A moment hierarchy for spins 3/2 on a triangulated polyhedron with 21 vertices

All 21 sites have spin s = 3/2. H = Σ J Sᵢ·Sⱼ over 57 bonds:
J = 1 on the path 1–2–…–21, 1–3, 1–4, 1–5, 1–6, 2–6, 2–7, 2–8, 3–8, 3–9, 4–9, 4–10, 5–10, 5–21, 6–16, 6–21, 7–12, 7–15, 7–16, 8–11, 8–12, 9–11, 10–19, 10–21, 11–13, 11–19, 12–14, 12–15, 13–18, 13–19, 14–17, 14–18, 15–17, 16–20, 16–21, 17–20, 18–20, 19–21
It has 4.4×10¹² states and 12 site symmetries. Enclose its ground-state energy E₀.

Bounds are rounded outwards (lower ones down, upper ones up). Gaps and percentages come from the printed bounds.

Luttinger–Tisza. As a matrix, J + diag(μ) ⪰ 0 for μ = 1.87 on {1,3,4,14,17,18}, 2.58 on {2,5,9,13,15,20}, 2.69 on {6,8,10,12,16,19} and 2.38 on {7,11,21}. Then H + ½Σ μSᵢ² is a sum of squares, and E₀ ≥ −½Σ μ s(s+1) = −½(6×1.87×3.75 + 6×2.58×3.75 + 6×2.69×3.75 + 3×2.38×3.75) ≥ −93.713. With s² instead, unentangled states have ⟨H⟩ ≥ −56.228.

Or split H into solvable pieces and their symmetry images, and add up the minima. S(A) sums the spins on the sites A:
  0.25 S(1,2,3)² ≥ 0.25×(1/2)×(3/2) = 0.1875; likewise S(1,4,5)², S(3,4,9)², S(13,14,18)², S(14,15,17)² and S(17,18,20)²
  0.25 S(1,2,6)² ≥ 0.25×(1/2)×(3/2) = 0.1875 [12 images]
  0.25 S(1,3,4)² ≥ 0.25×(1/2)×(3/2) = 0.1875; likewise S(14,17,18)²
  0.25 S(2,6,7)² ≥ 0.25×(1/2)×(3/2) = 0.1875 [12 images]
  0.25 S(6,7,16)² ≥ 0.25×(1/2)×(3/2) = 0.1875; likewise S(6,16,21)², S(7,8,12)², S(8,11,12)², S(10,11,19)² and S(10,19,21)²
Pairs in several pieces get their full J: 2×0.5 = 1 on 1–2, 1–3, 1–6, 2–6, 2–7, 6–7, 6–16 (and pairs equivalent by symmetry). Subtract the squares' s(s+1) terms, 28.5×3.75 = 106.875. So E₀ ≥ 6×0.1875 + 12×0.1875 + 2×0.1875 + 12×0.1875 + 6×0.1875 − 106.875 = −99.75. Luttinger–Tisza's optimum would make 0.25 S(2,6,7)² ≈ 0.12, below its minimum.

Matrix-product states of spin 1/2 keeping 10, 30, 100 and 300 multiplets (77 s) certify E₀ ≤ −64.310, −66.420, −67.553 and −67.897. From below, minimize ⟨H⟩ over moments that obey ⟨O†O⟩ ≥ 0 for O in a growing span of operators, and two commutator conditions that any ground state meets. Quadratics are Sᵢ·Sⱼ, Sᵢ×Sⱼ and the symmetric traceless tensors SᵢᵃSⱼᵇ (also with i = j). Gaps are relative to the best trial energy, −67.897:
  the identity and the 21 spins, which is Luttinger–Tisza with the best μ (28 moments, <0.1 s): E₀ ≥ −93.568, gap 38%
  + quadratics on the 57 bonds (536 moments, 0.3 s): E₀ ≥ −73.819, gap 8.7%
  + quadratics on 141 pairs within distance 2 (1749 moments, 3 s): E₀ ≥ −72.756, gap 7.2%
  + quadratics on all 210 pairs (2052 moments, 10 s): E₀ ≥ −72.569, gap 6.9%
  + ⟨[H, Sᵢ·Sⱼ×Sₖ]⟩ = 0 (2052 moments, 10 s): E₀ ≥ −72.492, gap 6.8%
  + ⟨[O†, [H, O]]⟩ ≥ 0 (2052 moments, 36 s): E₀ ≥ −72.042, gap 6.1%
So −3.4306 ≤ E₀/21 ≤ −3.2331. Entanglement gains at least −56.228 + 67.897 = 11.669, and the enclosure's width, 4.145, is 36% of that.

The quadratics gain 20.999 in reaching −72.569. That bound falls to −75.922 (16% of the gain lost) without Sᵢ·Sⱼ, falls to −87.822 (73% of the gain lost) without Sᵢ×Sⱼ and barely changes without the tensors.

Uncertified mean ⟨Sᵢ·Sⱼ⟩ in the last relaxation (trial state in brackets), for 81 of the 210 pairs:
  distance 1: −1.31 (−1.32) on 12 pairs like 1–2, −1.28 (−1.02) on 6 pairs like 1–3, −0.83 (−0.54) on 6 pairs like 1–6, −1.52 (−1.62) on 12 pairs like 2–6, −1.25 (−0.88) on 6 pairs like 2–7, −1.14 (−1.16) on 12 pairs like 6–7, −1.40 (−1.36) on 3 pairs like 6–16
  distance 2: 0.87 (0.67) on 12 pairs like 1–7
  distance 3: −0.97 (−0.14) on 6 pairs like 1–11
  distance 4: 1.02 (0.44) on 6 pairs like 1–13
The pieces' gap of 47% arises as the trial state's unrounded correlations give 0.25 S(1,2,3)² ≈ 0.99 against 0.1875, 0.25 S(1,2,6)² ≈ 1.07 against 0.1875, 0.25 S(1,3,4)² ≈ 1.3 against 0.1875, 0.25 S(2,6,7)² ≈ 0.98 against 0.1875 and 0.25 S(6,7,16)² ≈ 0.97 against 0.1875.

With ⟨H⟩ at most the trial energy, quadratics and commutators certify that in any ground state ⟨Sᵢ·Sⱼ⟩, averaged over the 6 pairs like 1–6, is in [−2.5, 0.84], which leaves its sign open. Likewise S(S+1) ≤ 23.4, so the total spin is at most 7/2.